6 repelling beads joined by 7 springs

Classical beads a to f move in three dimensions. Each of the springs ab, ad, bc, bd, cd, de, ef has the energy r²/2, and each of the 15 pairs of beads adds 1/r, r being their distance. Springs can cross. Enclose the lowest energy E₀.

Bounds are rounded outwards (lower ones down, upper ones up), the best c down, and energies in other dimensions up. Gaps come from the printed bounds.

For any w > 0, 1/r ≥ m(w) − wr²/2 with m = (3/2)w^(1/3), and equality at w = 1/r³. Giving each pair a weight w leaves Σ m(w) plus a quadratic form in the positions, with the matrix Ω = L − L(w), where L is the springs' graph Laplacian and L(w) that of the weights. So Ω ⪰ 0 proves E₀ ≥ Σ m(w).

Equal weights. The degrees are 2, 3, 2, 4, 2, 1, and det(λ − L) = λ(λ − 2)(λ − 4)(λ³ − 8λ² + 16λ − 6). Its lowest nonzero root, 0.48586, must cover the eigenvalue 6w of L(w), so w = 0.08097 (rounded down) and E₀ ≥ 9.73.

Paths. There are 7, 5, 3 pairs at graph distances D = 1, 2, 3. Try w = c/D³. By Cauchy–Schwarz a pair's r² is at most D times the sum of r² along a shortest path, so it loads each spring there by c/D², shared equally among such paths. The loads, divided by c, are
de: 1 + 4/4 + 3/9 = 2.3333
ef: 1 + 1/4 + 3/9 = 1.5833
ad cd: 1 + (3/2)/4 + 1/9 = 1.4861
bd: 1 + 1/4 + 1/9 = 1.3611
ab bc: 1 + (1/2)/4 = 1.125
Loads up to 1 keep Ω ⪰ 0, so c ≈ 0.4286. The unrounded c gives m ≈ 1.1309, 0.5655, 0.3770 and E₀ ≥ 11.87. Testing Ω directly allows c = 0.5429, for 12.84.

Free weights. E is convex in the Gram matrix of the beads, so its minimum in 5 dimensions is easy to find, and its unrounded distances give the best w, here rounded down.
pairs | D | r | w | m
ab bc | 1 | 1.010 | 0.969 | 1.48434
ad cd | 1 | 1.172 | 0.62 | 1.27905
bd | 1 | 1.077 | 0.8 | 1.39248
de | 1 | 1.406 | 0.359 | 1.06608
ef | 1 | 1.151 | 0.656 | 1.30334
ac | 2 | 1.877 | 0.151 | 0.79876
ae ce | 2 | 2.308 | 0.0813 | 0.64981
be | 2 | 2.483 | 0.0652 | 0.60373
df | 2 | 2.557 | 0.0598 | 0.58658
af cf | 3 | 3.392 | 0.0256 | 0.44208
bf | 3 | 3.634 | 0.0208 | 0.41252
Ω has the diagonal 0.153, 0.176, 0.153, 1.541, 0.757, 0.212, and exact elimination finds only the positive pivots 0.153, 0.170, 0.004, 0.138, 0.003. So E₀ ≥ 13.8740. Weights of 14 digits (<0.01 s) give 13.877975, and with the best of 150 descents in 3D,
13.877975 ≤ E₀ ≤ 13.877976.

Relative to the upper bound, the gap is 30% with equal weights, 14% with paths, 7.5% with the best c and under 0.0001% with free weights. The relaxed optimum spans 2 dimensions (numerically), with Σx² = 10.3, 1.76 along its principal axes. In a ground state the form ½ Σ Ω_ij x_i·x_j of the 14-digit weights can't exceed their gap, 1×10⁻⁶. Past its lowest 3, the eigenvalues of that Ω exceed 0.23, so the squared distances from a plane sum to at most 9×10⁻⁶. In 1D the best found is 15.452.